Casimir bounds for Cr₄Mn₄ as a triakis tetrahedron

Sites 1, 3, 5, 8 are Cr³⁺ (s = 3/2); sites 2, 4, 6, 7 are Mn²⁺ (s = 5/2). H = Σ J Sᵢ·Sⱼ over 18 bonds (model values, cm⁻¹):
J = 12 on 1–2, 1–4, 1–7, 2–3, 2–8, 3–4, 3–6, 4–5, 5–6, 5–7, 6–8, 7–8
J = 4 on 2–4, 2–6, 2–7, 4–6, 4–7, 6–7
Bound E₀, the lowest of its 331,776 energies, by splitting H into solvable pieces.

Bounds, including those in the coupled state's steps, are rounded outwards (lower ones down, upper ones up). Gaps, the slack and its shares come from the printed numbers.

If H is a sum of pieces, E₀ is at least the sum of their lowest eigenvalues. S(A) sums the spins on the sites A, so S(A)² = Σ s(s+1) + 2Σ Sᵢ·Sⱼ. Two such spins of sizes a and b, coupled to c (written a ⊗ b → c), have S(A)·S(B) = [c(c+1) − a(a+1) − b(b+1)]/2. Images are under the 24 symmetries generated by (3 8)(4 7), (2 4)(5 8) and (1 3)(6 7).

Minimizing each bond, E₀ ≥ −12×12×(3/2)×(5/2 + 1) − 6×4×(5/2)×(5/2 + 1) = −966. That would need S₂·S(1,3,4,6,7,8) = −3×5.25 − 3×8.75 = −42, below its minimum −32.5.

A star is a site with some of its neighbours. A linear program shares the couplings among stars:
  2 S₂·S(1,3,4,6,7,8) ≥ −2×(5/2)×(12 + 1) = −65; likewise S₄·S(1,2,3,5,6,7), S₆·S(2,3,4,5,7,8) and S₇·S(1,2,4,5,6,8)
  10 S₁·S(2,4,7) ≥ −10×(3/2)×(15/2 + 1) = −127.5; likewise S₃·S(2,4,6), S₅·S(4,6,7) and S₈·S(2,6,7)
Pairs in several pieces get their full J: 10 + 2 = 12 on 1–2; 2×2 = 4 on 2–4 (and pairs equivalent by symmetry). So E₀ ≥ −4×65 − 4×127.5 = −770. No weights do better: ⟨Sᵢ·Sⱼ⟩ = −4.25 on 1–2, 1–4, 1–7, 2–3, 2–8, 3–4, 3–6, 4–5, 5–6, 5–7, 6–8, 7–8; −79/12 on 2–4, 2–6, 2–7, 4–6, 4–7, 6–7 obeys all such inequalities at this energy. But it makes S(2,4,6,7)² = 35 + 2×(−6×79/12) = −44, below its minimum 0.

Adding triangles and tetrahedra:
  10 S₁·S(2,4,7) ≥ −10×(3/2)×(15/2 + 1) = −127.5; likewise S₃·S(2,4,6), S₅·S(4,6,7) and S₈·S(2,6,7)
  S(1,2,4,7)² ≥ 0; likewise S(2,3,4,6)², S(2,6,7,8)² and S(4,5,6,7)²
Pairs in several pieces get their full J: 10 + 2 = 12 on 1–2; 2×2 = 4 on 2–4 (and pairs equivalent by symmetry). Subtract the squares' s(s+1) terms, 4×3.75 + 12×8.75 = 120. So E₀ ≥ −4×127.5 − 120 = −630. Bicliques such as S(2,4)·S(1,3,6,7) gain nothing.

S(A)², S(B)² and S(A)·S(B) commute, so mixed pieces are solvable too, bonded or not:
  12 S₁·S(2,4,7) + S(2,4,7)² is least at 3/2 ⊗ 15/2 → 6: 12×(−12.75) + 63.75 = −89.25 [4 images]
Pairs in several pieces get their full J: 2×2 = 4 on 2–4 (and pairs equivalent by symmetry). Subtract the squares' s(s+1) terms, 12×8.75 = 105. So E₀ ≥ −4×89.25 − 105 = −462.

Any state's mean energy bounds E₀ from above. A collinear state with 2, 4, 6, 7 down frustrates 2–4, 2–6, 2–7, 4–6, 4–7, 6–7 and gives −12×45 + 6×25 = −390. In a coupled state Sᵢ acts as gᵢS(A) (projection theorem), with g = 1 at first. Joining A to B adds the energy K times the product S(A)·S(B), where K = Σ J gᵢgⱼ over the bonds between them:
  Align S(2,4,7) to 15/2: g = 1/3, inner bonds 3×4×6.25 = 75.
  Align S(3,5,8) to 9/2: g = 1/3.
  S₁ with S(2,4,7), 3/2 ⊗ 15/2 → 6: product (42 − 3.75 − 63.75)/2 = −12.75, K = 3×12×(1/3) = 12, energy −153; g scales by (3.75 − 12.75)/42 = −3/14 and 17/14.
  S(1,2,4,7) with S₆, 6 ⊗ 5/2 → 17/2: product (80.75 − 42 − 8.75)/2 = 15, K = 3×4×(17/42) = 34/7, energy 510/7; g scales by (42 + 15)/80.75 = 12/17 and 5/17.
  S(1,2,4,6,7) with S(3,5,8), 17/2 ⊗ 9/2 → 4: product (20 − 80.75 − 24.75)/2 = −42.75, K = 6×12×(2/7)×(1/3) + 3×12×(5/17)×(1/3) = 1236/119, energy < −444.02.
So E₀ ≤ 75 − 153 + 510/7 − 444.02 < −449.16, with S = 4.

method | certified E₀ | relative gap to −460.52
18 bonds | ≥ −966.00 | 110%
+ 244 stars | ≥ −770.00 | 67%
+ 21 triangles and tetrahedra | ≥ −630.00 | 37%
+ 67 bicliques | ≥ −630.00 | 37%
4 pieces as above | ≥ −462.00 | 0.32%
SDP, ⟨O†O⟩ ≥ 0 for O linear in the spins (4 moments, <0.1 s) | ≥ −614.87 | 34%
SDP, O quadratic (36 moments, 0.1 s) | ≥ −461.10 | 0.13%
collinear | ≤ −390.00 | 15%
coupled | ≤ −449.16 | 2.5%
matrix-product state (80 multiplets kept, S = 4, 2 s) | ≤ −460.52 | 0

Uncertified ⟨Sᵢ·Sⱼ⟩, averaged over images, in the matrix-product state (coupled state in brackets): −4.20 (−4.15) on 1–2, 5.99 (6.16) on 2–4. The last split's slack, −460.52 + 462 = 1.48, divides among its pieces by how far their means in that state (from unrounded correlations) exceed their minima:
piece | mean | minimum | share with images
12 S₁·S(2,4,7) + S(2,4,7)² | −88.881 | −89.25 | 100%